Local energies for the quantum Fredrickson–Andersen model on a square pyramid

The bonds ⟨ij⟩ are 1–2, 1–4, 1–5, 2–3, 2–5, 3–4, 3–5, 4–5. Each site is 0 or 1 (excited, at energy δ), and at least one is excited. A site flips with amplitude −g times its number of excited neighbours. Enclose the lowest eigenvalue E₀ for
  (a) g = 1; δ = 1
  (b) g = 2; δ = 1

Bounds are rounded outwards (lower ones down, upper ones up). Percentages come from the rounded numbers as printed.

(a) No off-diagonal element is positive, so by Perron–Frobenius some ground state is nonnegative and has every symmetry. Up to the site permutations (1 2 3 4) and (1 3), the amplitudes (with their weights) are ψ₁ on 10000 (4), ψ₂ on 00001 (1), ψ₃ on 11000 (4), ψ₄ on 10100 (2), ψ₅ on 10001 (4), ψ₆ on 11100 (4), ψ₇ on 11001 (4), ψ₈ on 10101 (2), ψ₉ on 11110 (1), ψ₁₀ on 11101 (4), ψ₁₁ on 11111 (1). The weight w counts the configurations that share an amplitude. H is symmetric for the squared norm Σ wψ², and ⟨H⟩ = Σ wψ(Hψ)/Σ wψ². On the amplitudes, H acts as
  (Hψ)₁ = ψ₁ − 2ψ₃ − ψ₅
  (Hψ)₂ = ψ₂ − 4ψ₅
  (Hψ)₃ = −2ψ₁ + 2ψ₃ − 2ψ₆ − 2ψ₇
  (Hψ)₄ = 2ψ₄ − 4ψ₆ − 2ψ₈
  (Hψ)₅ = −ψ₁ − ψ₂ + 2ψ₅ − 4ψ₇ − ψ₈
  (Hψ)₆ = −2ψ₃ − 2ψ₄ + 3ψ₆ − 2ψ₉ − 3ψ₁₀
  (Hψ)₇ = −2ψ₃ − 4ψ₅ + 3ψ₇ − 4ψ₁₀
  (Hψ)₈ = −2ψ₄ − 2ψ₅ + 3ψ₈ − 6ψ₁₀
  (Hψ)₉ = −8ψ₆ + 4ψ₉ − 4ψ₁₁
  (Hψ)₁₀ = −3ψ₆ − 4ψ₇ − 3ψ₈ + 4ψ₁₀ − 3ψ₁₁
  (Hψ)₁₁ = −4ψ₉ − 12ψ₁₀ + 5ψ₁₁
The row sums are −2, −3, −4, −4, −5, −6, −7, −7, −8, −9, −11, so E₀ ≥ −11 (Gershgorin).

For any positive ψ, the lowest level is a weighted average of the entry-by-entry ratios Hψ/ψ, as the overlap of ψ with that nonnegative ground state shows. So the least ratio is a lower bound (Barta), while ⟨H⟩ is an upper bound. ψ = (1, 1, 2, 2, 2, 3, 3, 3, 4, 4, 5) gives Hψ = (−5, −7, −10, −14, −13, −19, −19, −23, −28, −29, −39), with ratios of about −5, −7, −5, −7, −6.5, −6.33, −6.33, −7.67, −7, −7.25, −7.8. The least gives E₀ ≥ −39/5 = −7.8, and ⟨H⟩ = (−20 − 7 − 80 − 56 − 104 − 228 − 228 − 138 − 112 − 464 − 195)/(4 + 1 + 16 + 8 + 16 + 36 + 36 + 18 + 16 + 64 + 25) = −34/5 = −6.8.

ψ = (2, 3, 5, 7, 6, 10, 9, 11, 14, 14, 19) gives Hψ = (−14, −21, −32, −48, −40, −64, −63, −77, −100, −100, −129), with ratios of about −7, −7, −6.4, −6.86, −6.67, −6.4, −7, −7, −7.14, −7.14, −6.79. The least gives E₀ ≥ −50/7 ≥ −7.1429, and ⟨H⟩ = (−112 − 63 − 640 − 672 − 960 − 2560 − 2268 − 1694 − 1400 − 5600 − 2451)/(16 + 9 + 100 + 98 + 144 + 400 + 324 + 242 + 196 + 784 + 361) = −9210/1337 ≤ −6.8885.

Hence −7.1429 ≤ E₀ ≤ −6.8885, a gap of 3.2% of the trial energy's depth below the best unsymmetrized configuration (at 1). Numerically (uncertified) E₀ ≈ −6.8960, so the lower bound has 97% of the slack.

(b) Now
  (Hψ)₁ = ψ₁ − 4ψ₃ − 2ψ₅
  (Hψ)₂ = ψ₂ − 8ψ₅
  (Hψ)₃ = −4ψ₁ + 2ψ₃ − 4ψ₆ − 4ψ₇
  (Hψ)₄ = 2ψ₄ − 8ψ₆ − 4ψ₈
  (Hψ)₅ = −2ψ₁ − 2ψ₂ + 2ψ₅ − 8ψ₇ − 2ψ₈
  (Hψ)₆ = −4ψ₃ − 4ψ₄ + 3ψ₆ − 4ψ₉ − 6ψ₁₀
  (Hψ)₇ = −4ψ₃ − 8ψ₅ + 3ψ₇ − 8ψ₁₀
  (Hψ)₈ = −4ψ₄ − 4ψ₅ + 3ψ₈ − 12ψ₁₀
  (Hψ)₉ = −16ψ₆ + 4ψ₉ − 8ψ₁₁
  (Hψ)₁₀ = −6ψ₆ − 8ψ₇ − 6ψ₈ + 4ψ₁₀ − 6ψ₁₁
  (Hψ)₁₁ = −8ψ₉ − 24ψ₁₀ + 5ψ₁₁
The row sums are −5, −7, −10, −10, −12, −15, −17, −17, −20, −22, −27, so E₀ ≥ −27.

ψ = (1, 1, 1, 2, 2, 2, 2, 3, 3, 3, 4) gives Hψ = (−7, −15, −18, −24, −22, −36, −38, −43, −52, −58, −76), with ratios of about −7, −15, −18, −12, −11, −18, −19, −14.33, −17.33, −19.33, −19. The least gives E₀ ≥ −58/3 ≥ −19.3334, and ⟨H⟩ = (−28 − 15 − 72 − 96 − 176 − 288 − 304 − 258 − 156 − 696 − 304)/(4 + 1 + 4 + 8 + 16 + 16 + 16 + 18 + 9 + 36 + 16) = −2393/144 ≤ −16.6180.

ψ = (2, 2, 4, 5, 4, 7, 7, 8, 11, 11, 16) gives Hψ = (−22, −30, −56, −78, −72, −125, −115, −144, −196, −198, −272), with ratios of about −11, −15, −14, −15.6, −18, −17.86, −16.43, −18, −17.82, −18, −17. The least gives E₀ ≥ −18, and ⟨H⟩ = (−176 − 60 − 896 − 780 − 1152 − 3500 − 3220 − 2304 − 2156 − 8712 − 4352)/(16 + 4 + 64 + 50 + 64 + 196 + 196 + 128 + 121 + 484 + 256) ≤ −17.2944.

Hence −18 ≤ E₀ ≤ −17.2944, a gap of 3.9% of the trial energy's depth below the best unsymmetrized configuration (at 1). Numerically E₀ ≈ −17.3775, so the lower bound has 88% of the slack.